Four charged spinless bosons on a sphere around a monopole

Four charged spinless bosons move on a continuous sphere of radius R = 0.5 bohr, pierced evenly by one flux quantum (all Landau levels, no Zeeman term). In units of R and ħ²/mR², and with kinetic momenta π, H = Σ½πᵢ² + ΣV over six pairs, with V = 0.5/r along the chord r. E is the lowest level with L = 0.

Bounds are rounded outwards (lower ones down, upper ones up). Gaps come from the printed numbers.

Shells l = 1/2, 3/2, 5/2, 7/2, … have energies 0.25, 1.75, 4.25, 7.75, … This symmetry first occurs in the configuration (1/2)³(3/2), and has 1, 1, 1, 1, 1, 1, 1, … multiplets at kinetic energies 2.5, 4, 6.5, 7, 8, 9, 9.5, … So r ≤ 2 gives E ≥ 2.5 + 6 × 0.25 = 4.

In Legendre polynomials 1/r = ΣPₖ and r = 4/3 − (4/5)P₁ − (4/21)P₂ − … By exchange symmetry and angular momentum J, that state and the first of some other symmetries have these numbers of pairs.
pair | J | ⟨1/r⟩ = ⟨P₀⟩ + ⟨P₁⟩ + … | ⟨r⟩ | L = 0 | L = 1 | L = 3 | L = 2
(1/2)², symmetric | 1 | 1 + 1/9 = 10/9 | 56/45 | 3 | 3 | 3 | 6
(1/2)(3/2), symmetric | 1 | 1 − 2/9 + 1/5 = 44/45 | 464/315 | 3 | 5/2 | 0 | 0
(1/2)(3/2), symmetric | 2 | 1 + 2/5 + 1/25 = 36/25 | 176/175 | 0 | 1/2 | 3 | 0
For L = 0, first order is 2.5 + 0.5 × (3.3333 + 2.9333), so E ≤ 5.634. Bazley's V ≥ Π(ΠV⁻¹Π)⁻¹Π, with Π projecting on this configuration, puts 1/⟨r⟩ for ⟨1/r⟩, giving 2.5 + 0.5 × (2.4107 + 2.0366) ≈ 4.724, but the untouched levels start at 4, so only that much is proved.

Projecting V + c on all products under a kinetic cut leaves the others above cut − 6c. For example 1/(V + 3.4) ≈ 0.259 − 0.0261P₁ − 0.0210P₂ − 0.0174P₃ − … Against Rayleigh–Ritz there, relative to the Coulomb shift 2.99:
cut | multiplets | c | lower | upper | gap | time
6.5 | 2 | 0.1 | 5.045 | 5.595 | 18% | 30 ms
9 | 5 | 0.5 | 5.216 | 5.543 | 11% | 70 ms
12.5 | 11 | 1.1 | 5.292 | 5.514 | 7.4% | 0.11 s
18.5 | 24 | 2.1 | 5.354 | 5.495 | 4.7% | 0.39 s
26 | 49 | 3.4 | 5.385 | 5.488 | 3.4% | 1.7 s
At the last cut c = 0 would give 5.305. Altogether 5.385 ≤ E ≤ 5.488. In the trial state's main configurations, the projected (and trial) state has weight 0.973 (0.967) in (1/2)³(3/2), 0.016 (0.017) in (1/2)²(3/2)², 0.005 (0.006) in (1/2)²(3/2)(5/2), 0.003 (0.004) in (1/2)(3/2)²(5/2) and 0.002 (0.003) in (1/2)²(5/2)², and its pairs average P₁ ≈ −0.111 (−0.114), P₂ ≈ 0.100 (0.096) and P₃ ≈ −0.016 (−0.020).

The same method encloses those other symmetries' lowest levels.
symmetry | first in | first order | lowest level | against E
L = 1 | (1/2)³(3/2) | 2.5 + 0.5 × (3.3333 + 2.4444 + 0.7200) ≈ 5.749 | [5.44, 5.57] | order undecided
L = 3 | (1/2)³(3/2) | 2.5 + 0.5 × (3.3333 + 4.3200) ≈ 6.327 | [5.79, 5.92] | 0.302 to 0.535 above
L = 2 | (1/2)⁴ | 1 + 0.5 × (6.6667) ≈ 4.333 | [3.913, 3.993] | 1.392 to 1.575 below